Raising a 2-RDM bound without knowing the answer: 7 electrons in 6 orbitals of the radical C=C[NH] with its C1–C2 bond stretched to 1.60 Å

The radical C₂H₄N (SMILES C=C[NH], with its heavy atoms numbered from the left), with its C1–C2 bond stretched from 1.39 to 1.60 Å. Bond lengths in Å: C2–N 1.30. We keep 7 electrons in 6 localized ROHF/cc-pVDZ orbitals of the doublet, and freeze the other 16. Filled in the mean field: 1 = sp(N), 2 = π(C2–N), 3 = σ(C1–C2). Half filled: 4 = p(C1). Empty: 5 = σ*(C1–C2), 6 = π*(C2–N).

H = Σ h_pq E_pq + ½ Σ (pq|rs)(E_pq E_rs − δ_qr E_ps), where E_pq = a_p†a_q + b_p†b_q, and a and b annihilate up and down electrons. Our bounds are for this finite model, defined by these rounded integrals, with h_pq = h_qp, (pq|rs) = (qp|rs) = (rs|pq) and all others zero. Repulsion integrals under 8 were replaced by their mean field. All energies are in millihartree.
h11 = −2886, h22 = −2759, h33 = −3017, h44 = −2146, h55 = −2213, h66 = −2487, h13 = 81, h15 = 11, h24 = 71, h26 = 75, h35 = 142, h46 = −169
(11|11) = 748, (11|22) = 465, (11|33) = 246, (11|44) = 209, (11|55) = 268, (11|66) = 449, (22|22) = 484, (22|33) = 353, (22|44) = 258, (22|55) = 364, (22|66) = 480, (33|33) = 679, (33|44) = 446, (33|55) = 620, (33|66) = 409, (44|44) = 502, (44|55) = 442, (44|66) = 289, (55|55) = 618, (55|66) = 425, (66|66) = 515
(12|12) = 34, (15|15) = 14, (16|16) = 37, (23|23) = 16, (24|24) = 28, (25|25) = 11, (26|26) = 137, (34|34) = 36, (35|35) = 152, (36|36) = 20, (45|45) = 24, (46|46) = 37, (56|56) = 24
(11|13) = −9, (11|15) = −65, (11|24) = −80, (11|26) = −140, (11|35) = −44, (11|46) = 79, (22|13) = −13, (22|15) = −13, (22|24) = −48, (22|26) = −28, (22|35) = −72, (22|46) = 56, (33|15) = 36, (33|24) = 46, (33|26) = 91, (33|46) = −24, (44|13) = 12, (44|15) = 24, (44|24) = 49, (44|26) = 19, (44|35) = 92, (44|46) = −67, (55|15) = 33, (55|24) = 37, (55|26) = 88, (55|35) = −10, (55|46) = −27, (66|13) = −11, (66|15) = −8, (66|24) = −33, (66|26) = 12, (66|35) = −88, (66|46) = 48
(12|14) = −13, (12|16) = −34, (13|35) = 16, (14|16) = 13, (15|24) = 13, (15|26) = 27, (15|46) = −13, (23|25) = −10, (23|34) = 17, (23|36) = 15, (23|56) = −18, (24|26) = 40, (24|35) = 20, (24|46) = −27, (25|36) = −13, (25|56) = 13, (26|35) = −42, (26|46) = −25, (34|45) = 25, (34|56) = −16, (35|46) = −42, (36|56) = −19

We want a good lower bound on the energy E of the lowest doublet, and will compare with a trial state only at the end. The variational 2-RDM (two-electron reduced density matrix) lower bound, or bootstrap, is a semidefinite program. Its unknowns are the one- and two-body moments (expectation values), and it minimizes ⟨H⟩ under conditions that the true state meets. The moments that it finds, the minimizer, need not be those of any state. They can be taken real, and averaged over spin rotations and the changes of orbitals' signs that leave H unchanged. For an open shell, averaging over rotations makes the program smaller but the bound weaker. We start with the sum rules ⟨N⟩ = 7, ⟨E_pq N⟩ = 7⟨E_pq⟩ and ⟨S²⟩ = ¾, and with ⟨O†O⟩ ≥ 0 for every O that removes two electrons (the P condition), adds two (Q) or moves one (G). At each step we try further conditions, going on to larger ones, up to a limit, if none gains much. We shortlist them by their results, and from that list keep the cheapest that gains at least three quarters as much as the best.

For orbital 1, say, α1 = a1†a1, β1 = b1†b1, α1′ = 1 − α1, n1 = E11, m1 = 2 − n1, q1 = n1 − 1, S1 is its spin, and z1, s1 and d1 project on zero, single and double occupation. Numbers are computed in floating point unless they are called proved. Proved bounds are rounded outwards. Unproved energies and gains can be off by 1 in their last digit, as we round them so that they add up. Working uses the printed numbers, an expectation value given without working uses the unrounded moments, and a 0 may be a small number rounded.

Step 1. P, Q and G give −11709.896. We show a few of the moments, rounded, in units of 10⁻⁴.
moment | meaning | minimizer
m2 | holes in π(C2–N) | 1057
n6 | electrons in π*(C2–N) | 1027
n5 | electrons in σ*(C1–C2) | 315
m2n6 | holes in π(C2–N) times electrons in π*(C2–N) | 1744
m3n5 | holes in σ(C1–C2) times electrons in σ*(C1–C2) | 556
m3n6 | holes in σ(C1–C2) times electrons in π*(C2–N) | 282
S4·S6 | spin correlation of p(C1) and π*(C2–N) | −127
S3·S5 | spin correlation of σ(C1–C2) and σ*(C1–C2) | −45
S3·S6 | spin correlation of σ(C1–C2) and π*(C2–N) | 30
E62² | a pair from π(C2–N) to π*(C2–N) | −3517
E53² | a pair from σ(C1–C2) to σ*(C1–C2) | −1953
E42 | an electron from π(C2–N) to p(C1) | 1185

Erdahl's T1 condition is ⟨O†O + OO†⟩ ≥ 0 for any sum O of products of three annihilators. The three-body terms cancel. T2 is like T1, but for products of a creator followed by two annihilators. The negative eigenvalues of the whole T1 matrix, over spin orbitals, add up to −1662 in those units, with most weight on products of the orbitals 246 (16%), 356 (12%), 236 (10%) and 345 (9%). Those of T2 add up to −8175, led by 6†26 (6%), 6†46 (5%), 4†26 (5%) and 2†24 (4%).

To find the numbered tests, we scan thousands of simple inequalities at the minimizer, and pick a few that it breaks, favouring short ones with a large estimated gain.

(1) This tests the amplitude for moving an electron from σ(C1–C2) to σ*(C1–C2) with the T2 operators u = E45a3, v = E43a3 and w = E45a5, writing (u,v) for ⟨u†v + vu†⟩.
(u,u) = ⟨½ m3 + ½ n5 + ½ m3q4 − ½ m3n5 − ½ q4n5 − 2 S4·S5⟩ = ½(313) + ½(315) + ½(−2) − ½(556) − ½(−5) − 2(13) = 11.5
(v,v) = ⟨½ − ½ m3 − ½ q4 + z3 + ½ m3q4⟩ = 5000 − ½(313) − ½(109) + 121 + ½(−2) = 4909
(w,w) = ⟨½ + ½ q4 − ½ n5 + d5 − ½ q4n5⟩ = 5000 + ½(109) − ½(315) + 126 − ½(−5) = 5025.5
(u,v) = ⟨½ E53 − ½ E53m3 + ½ E43E54⟩ = ½(34) − ½(0) + ½(−995) = −480.5
(u,w) = ⟨−½ E53 + ½ E53n5 − ½ E53q4 − ½ E43E54⟩ = −½(34) + ½(−2) − ½(−124) − ½(−995) = 541.5
(v,w) = ⟨½ E53²⟩ = ½(−1953) = −976.5
For O = 11u + v − w, (O,O) = 121(11.5) + 4909 + 5025.5 + 22(−480.5) − 22(541.5) − 2(−976.5) = −9205, which is impossible.

(2) This tests the amplitude for moving an electron from σ(C1–C2) to σ*(C1–C2) with the T1 operators u = a3b4a5, v = a3b3a4 and w = a4a5b5.
(u,u) = ⟨α3β4α5 + α3′β4′α5′⟩ = ⟨¼ m3 + ¼ n5 − ¼ m3q4 − ¼ m3n5 + ¼ q4n5 − ⅓ S3·S4 + ⅓ S3·S5 − ⅓ S4·S5⟩ = ¼(313) + ¼(315) − ¼(−2) − ¼(556) + ¼(−5) − ⅓(−3) + ⅓(−45) − ⅓(13) ≈ −1.1, which is already impossible
(v,v) = ⟨α3β3α4 + α3′β3′α4′⟩ = ⟨½ − ½ m3 + ½ q4 + z3 − ½ m3q4⟩ = 5000 − ½(313) + ½(109) + 121 − ½(−2) = 5020
(w,w) = ⟨α4α5β5 + α4′α5′β5′⟩ = ⟨½ − ½ q4 − ½ n5 + d5 + ½ q4n5⟩ = 5000 − ½(109) − ½(315) + 126 + ½(−5) = 4911.5
(u,v) = ⟨a5†b4†b3a4⟩ = ⟨⅙ E53 + ⅙ E53q4 + ⅓ E43E54⟩ = ⅙(34) + ⅙(−124) + ⅓(−995) ≈ −347
(u,w) = ⟨−a4†b5†b4a3⟩ = ⟨−⅙ E53 − ⅙ E53q4 − ⅓ E43E54⟩ = −⅙(34) − ⅙(−124) − ⅓(−995) ≈ 347
(v,w) = ⟨a5†b5†b3a3⟩ = ⟨½ E53²⟩ = ½(−1953) = −976.5
For O = 20u + v − w, (O,O) = 400(−1.1) + 5020 + 4911.5 + 40(−347) − 40(347) − 2(−976.5) = −16315.5, which is impossible.

Braces limit O to some orbitals. Three sets in braces give the orbitals for each of O's three factors. We can ask that a few orbitals have a positive reduced density matrix, with only the electron numbers and spins that the other orbitals can complete. Its higher moments are new unknowns, shared with any other condition on those orbitals.
A condition's cost is its number of Lagrange multipliers: one for an equation or inequality, and r(r + 1)/2 for each spin block with r rows, which makes 2034 for P, Q and G. Its least eigenvalue is that of its matrix at the current minimizer, in the moments' units, with a row for each distinct product of operators. Its gain is the rise in the bound when we add it and solve again. A density matrix has a row for each allowed state. Higher moments are chosen to make the least eigenvalue as large as possible, even where kept conditions share them.
To search for good orbitals for a type of condition, we estimate the gains of many choices, solve with up to three of the most promising, and list the best. Other candidates may just take the orbitals of a numbered test. In all we solve with 14 conditions, and list 7.
condition | cost | least eigenvalue | gain
(1) with any coefficients | 6 | −75 | 0.338
T1 on {2,4,6} | 37 | −102 | 0.903
T1 on {3,4,5} | 37 | −65 | 1.289
T2 on {3,6} | 39 | −5.9 | 0.005
T2 on {2,4,6}†{3,5}{3,5} | 84 | −68 | 2.050
density matrix of {3,4,5} | 104 | −6.8 | 1.758
density matrices of all pairs | 225 | −8.2 | 0.148
We keep T2 on {2,4,6}†{3,5}{3,5}, and the bound rises to −11707.846.

Step 2. From here on we mostly pick moments that have changed a lot, or that a test below depends on.
moment | meaning | last minimizer | minimizer
n5 | electrons in σ*(C1–C2) | 315 | 278
m3q4 | holes in σ(C1–C2) times excess electrons in p(C1) | −2 | 96
S4·S5 | spin correlation of p(C1) and σ*(C1–C2) | 13 | −20
S4·S6 | spin correlation of p(C1) and π*(C2–N) | −127 | −74
E63² | a pair from σ(C1–C2) to π*(C2–N) | −829 | −971

The negative eigenvalues of T1 add up to −1516, led by 246 (16%), 345 (10%), 235 (8%) and 356 (7%). Those of T2 add up to −7716, led by 4†26 (5%), 2†24 (4%), 6†46 (4%) and 6†35 (4%).

(3) This tests the amplitude for moving an electron from π(C2–N) to π*(C2–N) with the T1 operators u = a2b4a6, v = a2b2a4 and w = a4a6b6.
(u,u) = ⟨α2β4α6 + α2′β4′α6′⟩ = ⟨¼ m2 + ¼ n6 − ¼ m2q4 − ¼ m2n6 + ¼ q4n6 − ⅓ S2·S4 + ⅓ S2·S6 − ⅓ S4·S6⟩ = 90
(v,v) = ⟨α2β2α4 + α2′β2′α4′⟩ = ⟨½ − ½ m2 + ½ q4 + z2 − ½ m2q4⟩ = 4841
(w,w) = ⟨α4α6β6 + α4′α6′β6′⟩ = ⟨½ − ½ q4 − ½ n6 + d6 + ½ q4n6⟩ = 4839
(u,v) = ⟨a6†b4†b2a4⟩ = ⟨⅙ E62 + ⅙ E62q4 + ⅓ E42E64⟩ = 688
(u,w) = ⟨−a4†b6†b4a2⟩ = ⟨−⅙ E62 − ⅙ E62q4 − ⅓ E42E64⟩ = −688
(v,w) = ⟨a6†b6†b2a2⟩ = ⟨½ E62²⟩ = −1764
For O = 10u − v + w, (O,O) = 100(90) + 4841 + 4839 − 20(688) + 20(−688) − 2(−1764) = −5312, which is impossible.

(4) Let T = S3 + S5, the spin of σ(C1–C2) and σ*(C1–C2), and R = S − T. They must couple to spin ½, so T·S = ½(S² + T² − R²) is 0 if T² = 0, and otherwise has these ranges: T² = ¾, −¼ to ¾; T² = 2, −½ to 1. So T² + 3 T·S ≥ 0.
⟨T²⟩ = ⟨¾ s3 + ¾ s5 + 2 S3·S5⟩ = ¾(68) + ¾(80) + 2(−45) = 21
⟨T·R⟩ = ⟨S1·S3 + S2·S3 + S3·S4 + S3·S6 + S1·S5 + S2·S5 + S4·S5 + S5·S6⟩ = 4 + (−27) + (−27) + 11 + (−27) + 7 + (−20) + (−29) = −108
With T·S = T² + T·R, ⟨T² + 3 T·S⟩ = ⟨4 T² + 3 T·R⟩ = 4(21) + 3(−108) = −240, which is impossible.

(5) An odd number of electrons in σ(C1–C2), p(C1) and σ*(C1–C2) leaves a net spin. With Y = m3 − q4 − n5 and T = S3 + S4 + S5, Y + 2Tz is odd, so its square is at least 1, and averaging over rotations gives 3Y² + 4T² ≥ 3.
⟨Y²⟩ = ⟨1 + m3 + n5 + 2 z3 − s4 + 2 d5 − 2 m3q4 − 2 m3n5 + 2 q4n5⟩ = 10000 + 286 + 278 + 2(109) − 9786 + 2(99) − 2(96) − 2(467) + 2(62) = 192
⟨T²⟩ = ⟨¾ s3 + ¾ s4 + ¾ s5 + 2 S3·S4 + 2 S3·S5 + 2 S4·S5⟩ = ¾(68) + ¾(9786) + ¾(80) + 2(−27) + 2(−45) + 2(−20) = 7266.5
⟨3Y² + 4T² − 3⟩ = 3(192) + 4(7266.5) − 30000 = −358, which is impossible.

T2′ extends T2 by letting each of its two squares add its own single annihilators, on any of the same orbitals, to O.
We solve with 15 conditions, and list 9.
condition | cost | least eigenvalue | gain
(5) alone | 1 | – | 0.257
(4) alone | 1 | – | 0.262
(4) for every choice of orbitals | 15 | – | 0.262
(3) for every choice of orbitals | 60 | – | 0.672
density matrix of {3,4,5} | 104 | −2.1 | 0.671
density matrix of {2,4,6} | 104 | −14 | 1.822
T1 on {2,3,4,6} | 220 | −112 | 1.288
T2′ on {2,6}†{2,4,6}{2,4,6} | 321 | −166 | 1.663
T2 on {2,4,6} | 423 | −171 | 1.664
We keep the density matrix of {2,4,6}, and the bound rises to −11706.024.

Step 3.
moment | meaning | last minimizer | minimizer
d5 | σ*(C1–C2) doubly occupied | 99 | 105
S2·S4 | spin correlation of π(C2–N) and p(C1) | 3 | −72
S4·S6 | spin correlation of p(C1) and π*(C2–N) | −74 | −116
E64 | an electron from p(C1) to π*(C2–N) | 927 | 932
E54² | a pair from p(C1) to σ*(C1–C2) | −97 | −116

The negative eigenvalues of T1 add up to −1157, led by 345 (12%), 235 (12%), 356 (9%) and 135 (6%). Those of T2 add up to −5461, led by 6†35 (5%), 2†35 (4%), 3†15 (4%) and 5†35 (4%).

(6) While σ*(C1–C2) holds one electron, the other orbitals have spin 0 or 1, to make ½ in all. Then S5·S = ½(S² + S5² − (S − S5)²) is ¾ or −¼. So S5·S ≥ −¼ s5.
⟨S5·S⟩ = ⟨¾ s5 + S1·S5 + S2·S5 + S3·S5 + S4·S5 + S5·S6⟩ = ¾(75) + (−38) + 7 + (−46) + (−14) + (−27) ≈ −62
⟨¼ s5 + S5·S⟩ = ¼(75) + (−62) ≈ −43, which is impossible.

(7) This tests the amplitude for moving a pair from p(C1) to σ*(C1–C2) with the T1 operators u = a3a5b5, v = a3a4b4 and w = a3a6b6.
(u,u) = ⟨α3α5β5 + α3′α5′β5′⟩ = ⟨½ m3 + d5 − ½ m3n5⟩ = ½(283) + 105 − ½(467) = 13
(v,v) = ⟨α3α4β4 + α3′α4′β4′⟩ = ⟨½ + ½ q4 − ½ s4 − ½ m3q4⟩ = 5000 + ½(127) − ½(9766) − ½(87) = 137
(w,w) = ⟨α3α6β6 + α3′α6′β6′⟩ = ⟨½ m3 + d6 − ½ m3n6⟩ = ½(283) + 335 − ½(255) = 349
(u,v) = ⟨a5†b5†b4a4⟩ = ⟨½ E54²⟩ = ½(−116) = −58
(u,w) = ⟨a6†b6†b5a5⟩ = ⟨½ E65²⟩ = ½(127) = 63.5
(v,w) = ⟨a6†b6†b4a4⟩ = ⟨½ E64²⟩ = ½(54) = 27
For O = 6u + 2v − w, (O,O) = 36(13) + 4(137) + 349 + 24(−58) − 12(63.5) − 4(27) = −897, which is impossible.

We solve with 17 conditions, and list 8.
condition | cost | least eigenvalue | gain
(6) for every choice of orbitals | 6 | – | 0.087
T1 on {3}{4,5,6}{4,5,6} | 51 | −26 | 0.218
T1 on {3,4,5,6} | 220 | −27 | 0.727
T2 on {2,4,6} | 423 | 6.6 | 0.000
T2 on {3,4,5} | 423 | −24 | 0.324
T2 on {3,5,6}†{3,5}{2,4,5} | 681 | −43 | 0.576
T2′ on {3,4,5,6}†{3,4}{4,5} | 744 | −41 | 0.511
density matrix of {3,4,5,6} | 846 | −1.5 | 2.714
The last addition has cut the gain of T2 on {2,4,6} from 1.664 to 0.000. We keep the density matrix of {3,4,5,6}, and the bound rises to −11703.310.

Step 4.
moment | meaning | last minimizer | minimizer
m1m3 | holes in sp(N) times holes in σ(C1–C2) | 157 | 40
m1n5 | holes in sp(N) times electrons in σ*(C1–C2) | 161 | 69
m3q4 | holes in σ(C1–C2) times excess electrons in p(C1) | 87 | 6
E62² | a pair from π(C2–N) to π*(C2–N) | −3252 | −3312
E42E62 | electrons from π(C2–N) to p(C1) and from π(C2–N) to π*(C2–N) | −569 | −626

The negative eigenvalues of T1 add up to −412, led by 356 (12%), 256 (8%), 345 (8%) and 445 (8%). Those of T2 add up to −1879, led by 5†35 (4%), 2†35 (4%), 4†26 (4%) and 5†25 (3%).

We solve with 21 conditions, and list 10.
condition | cost | least eigenvalue | gain
density matrix of {1,3,5} | 104 | −0.52 | 0.182
T1 on {3,4,5,6} | 220 | 3.0 | 0.000
T1 on {2,3,5,6} | 220 | −8.6 | 0.102
T2 on {1,2,3,4,6}†{5}{1,3} | 265 | −7.6 | 0.119
T2 on {1,3,5} | 423 | −6.8 | 0.071
T1 on {3,5}{3,4,5,6}{1,2,4,5,6} | 1008 | −26 | 0.833
density matrices of {1,3,4,5} and {1,3,5,6} | 1692 | −0.39 | 0.916
T2 on {1,2,4,5,6}†{3,5}{1,3,5,6} | 2155 | −23 | 0.800
T2 on {1,3,4,5} | 2380 | −12 | 0.181
all of T1 | 2695 | −35 | 1.627
We keep all of T1, and the bound rises to −11701.683.

Step 5.
moment | meaning | last minimizer | minimizer
m1 | holes in sp(N) | 90 | 69
S1·S5 | spin correlation of sp(N) and σ*(C1–C2) | −43 | −23
S4·S6 | spin correlation of p(C1) and π*(C2–N) | −108 | −124
E53E46 | electrons from σ(C1–C2) to σ*(C1–C2) and from π*(C2–N) to p(C1) | −176 | −152
E62E15 | electrons from π(C2–N) to π*(C2–N) and from σ*(C1–C2) to sp(N) | 226 | 187

The negative eigenvalues of T2 add up to −399, led by 1†23 (5%), 2†24 (5%), 4†26 (5%) and 2†15 (4%).

We solve with 14 conditions, and list 8.
condition | cost | least eigenvalue | gain
T2 on {2,4,6}†{1,3,5}{1,3,5} | 423 | −7.3 | 0.103
density matrix of {1,3,4,5} | 846 | −0.19 | 0.225
density matrices of {1,2,4,6} and {1,3,4,5} | 1692 | −0.19 | 0.385
density matrices of {1,3,4,5} and {1,3,5,6} | 1692 | −0.19 | 0.350
T2′ on {1,2,4,6} | 2928 | −1.0 | 0.026
T2′ on {1,2,3,5}†{2,3,5}{1,2,4,5,6} | 7962 | −9.7 | 0.142
T2 on {1,2,3,4,5,6}†{3,5,6}{1,2,3,5} | 8745 | −12 | 0.216
all of T2 | 27531 | −18 | 0.899
We keep all of T2, and the bound rises to −11700.784.

We stop here, as the conditions' gains have become small next to their total so far.

How much is still missing? The bound has risen by 9.112, while the sum of T2's negative eigenvalues, in units of 10⁻⁴, has gone from −8175 to 0. But that sum can't see what T2 itself misses, so a small one doesn't mean a small gap. To know, we need an upper bound.
A configuration lists the number of electrons in each orbital. The upper bound comes from a trial state, here the lowest doublet eigenvector, at −11699.461. Its main configurations, with their weights rounded down, are 222100 91.8%, 202102 2.8%, 212101 2.0%, 220120 0.71%, 212200 0.66%, 202201 0.50%. So the gap was 10.435 and is now 1.323, with 87% of it closed.

These five additions cost 31260. Leaving out each addition in turn would lose 0.000, 0.016, 0.169, 0.029 and 0.899. So T2 on {2,4,6}†{3,5}{3,5} could now be dropped. For comparison, P, Q and G would leave 3.154 with all of T1 at a cost of 2695, or 0.390 with all of T2′ at a cost of 30201.

For the member of the multiplet with Sz = S, which S₊ annihilates, instead of the average over rotations, P, Q and G alone would cost 5772 and leave an energy gap of 4.046.

For the conditions that we kept, the Lagrange multipliers write H as a constant plus terms with nonnegative expectation values (a sum-of-squares certificate, too long to print). Rounding them and the trial state, checking in exact arithmetic and rounding the result outwards proves −11700.784 ≤ E ≤ −11699.460.
Evaluating the certificate in the trial state shows where the remaining gap is, rounded so as to add up: 0.037 in P, 0.097 in Q, 0.380 in G, 0.020 in the density matrix of {2,4,6}, 0.134 in the density matrix of {3,4,5,6}, 0.083 in all of T1 and 0.572 in all of T2. The other condition has under 0.001.